Three strictly correlated electrons in a dot of 14 squares

In the continuous plane, the density ρ is constant on unit squares, listed with their lowest corners: A (1,0) 0.35, B (0,1) 0.1, C (1,1) 0.25, D (2,1) 0.35, E (3,1) 0.15, F (0,2) 0.1, G (1,2) 0.2, H (2,2) 0.4, J (3,2) 0.25, K (4,2) 0.1, L (0,3) 0.2, M (1,3) 0.1, P (2,3) 0.35, Q (1,4) 0.1. Pairs at distance d repel with w = 1/d. V is the least mean repulsion of any plan, a joint distribution of the 3 positions with density ρ.

Bounds on V are rounded outwards (lower ones down, upper ones up). Gaps come from the printed numbers.

With ∫rρ = (6.3, 6.8) and ∫r²ρ = 35.20, the mean d² of a pair is at most (35.20 − 85.93/3) ≈ 6.56, which would need a fixed centre of mass. As w is falling and convex in d², V ≥ 1.171.

A plan on cell centres becomes a continuous one, with the same distances, when all particles slide together across their cells. This one gives V ≤ 1.411:
probability | cells | d² | repulsion, rounded
0.15 | AGJ | 4, 8, 4 | 0.5000 + 0.3536 + 0.5000 = 1.3536
0.15 | AHL | 5, 10, 5 | 0.4472 + 0.3162 + 0.4472 = 1.2106
0.05 | AHQ | 5, 16, 5 | 0.4472 + 0.2500 + 0.4472 = 1.1444
0.1 | BDP | 4, 8, 4 | 0.5000 + 0.3536 + 0.5000 = 1.3536
0.1 | CEP | 4, 5, 5 | 0.5000 + 0.4472 + 0.4472 = 1.3944
0.1 | CHK | 2, 10, 4 | 0.7071 + 0.3162 + 0.5000 = 1.5233
0.05 | CHQ | 2, 9, 5 | 0.7071 + 0.3333 + 0.4472 = 1.4876
0.1 | DFP | 5, 4, 5 | 0.4472 + 0.5000 + 0.4472 = 1.3944
0.05 | DGP | 2, 4, 2 | 0.7071 + 0.5000 + 0.7071 = 1.9142
0.1 | DJM | 2, 5, 5 | 0.7071 + 0.4472 + 0.4472 = 1.6015
0.05 | EHL | 2, 13, 5 | 0.7071 + 0.2774 + 0.4472 = 1.4317

For a lower bound, take any plan and round each coordinate up or down at random, independently and without bias, to a mesh of spacing h. That adds a variance of h²/6 on average, so if w″ ≤ κ the repulsion rises by at most κh²/6 for each pair and axis, or κh² in all. Lowering 1/d to (3c² − d²)/(2c³) for d < c makes κ = 2/c³. Whatever the plan, each cell's weight goes equally to its corners, giving node occupations m. So for any potential u on the nodes, the rounded plan costs at least the mesh bound, Σmu + min(repulsion − Σu), minimized over all their configurations. For h = 1 and c = 2.4, with an optimal u rounded:
y = 0, x = 1, 2: m = 0.0875, 0.0875; u = 0.138, 0.179
y = 1, x = 0, 1, 2, 3, 4: m = 0.025, 0.175, 0.2375, 0.125, 0.0375; u = 0.138, 0.338, 0.43, 0.368, 0.167
y = 2, x = 0, 1, 2, 3, 4, 5: m = 0.05, 0.1625, 0.3, 0.2875, 0.125, 0.025; u = 0.222, 0.464, 0.594, 0.493, 0.275, 0.034
y = 3, x = 0, 1, 2, 3, 4, 5: m = 0.075, 0.15, 0.2625, 0.25, 0.0875, 0.025; u = 0.178, 0.411, 0.521, 0.453, 0.221, 0
y = 4, x = 0, 1, 2, 3: m = 0.05, 0.1, 0.1375, 0.0875; u = 0.063, 0.229, 0.303, 0.229
y = 5, x = 1, 2: m = 0.025, 0.025; u = 0, 0.034
Rounded down, Σmu is 1.1193 and the minimum is 0.0690, with particles at (2, 1), (1, 3) and (4, 3).

Finer meshes, with upper bounds from sliding plans across cells of side h (the best of which stands for V in gap/V), give
h | nodes | c | mesh bound | κh², rounded up | V ≥ | V ≤ | gap/V | time
1 | 25 | 2.4 | 1.188 | 0.145 | 1.043 | 1.411 | 28% | 0.02 s
1/2 | 77 | 2.1 | 1.259 | 0.054 | 1.205 | 1.335 | 9.9% | 0.07 s
1/3 | 157 | 2 | 1.276 | 0.028 | 1.248 | 1.322 | 5.6% | 0.5 s
1/4 | 265 | 1.9 | 1.289 | 0.019 | 1.270 | 1.318 | 3.6% | 2 s

Averages over the finest plan (uncertified):
one electron in | the others' centre | nearest neighbour
A, around (1.5, 0.5) | (2.3, 2.8) | 2.1
B, around (0.5, 1.5) | (2.5, 2.6) | 2.2
C, around (1.5, 1.5) | (2.7, 2.8) | 1.9
D, around (2.5, 1.5) | (1.7, 2.8) | 1.9
E, around (3.5, 1.5) | (1.7, 2.6) | 2.1
F, around (0.5, 2.5) | (2.7, 2.3) | 2.2
G, around (1.5, 2.5) | (2.6, 1.9) | 1.9
H, around (2.5, 2.5) | (1.8, 2.1) | 1.9
J, around (3.5, 2.5) | (1.5, 2.2) | 1.9
K, around (4.5, 2.5) | (1.7, 1.9) | 2.3
L, around (0.5, 3.5) | (2.6, 2.0) | 2.4
M, around (1.5, 3.5) | (2.3, 1.5) | 2.0
P, around (2.5, 3.5) | (1.9, 1.6) | 1.9
Q, around (1.5, 4.5) | (2.3, 1.7) | 2.5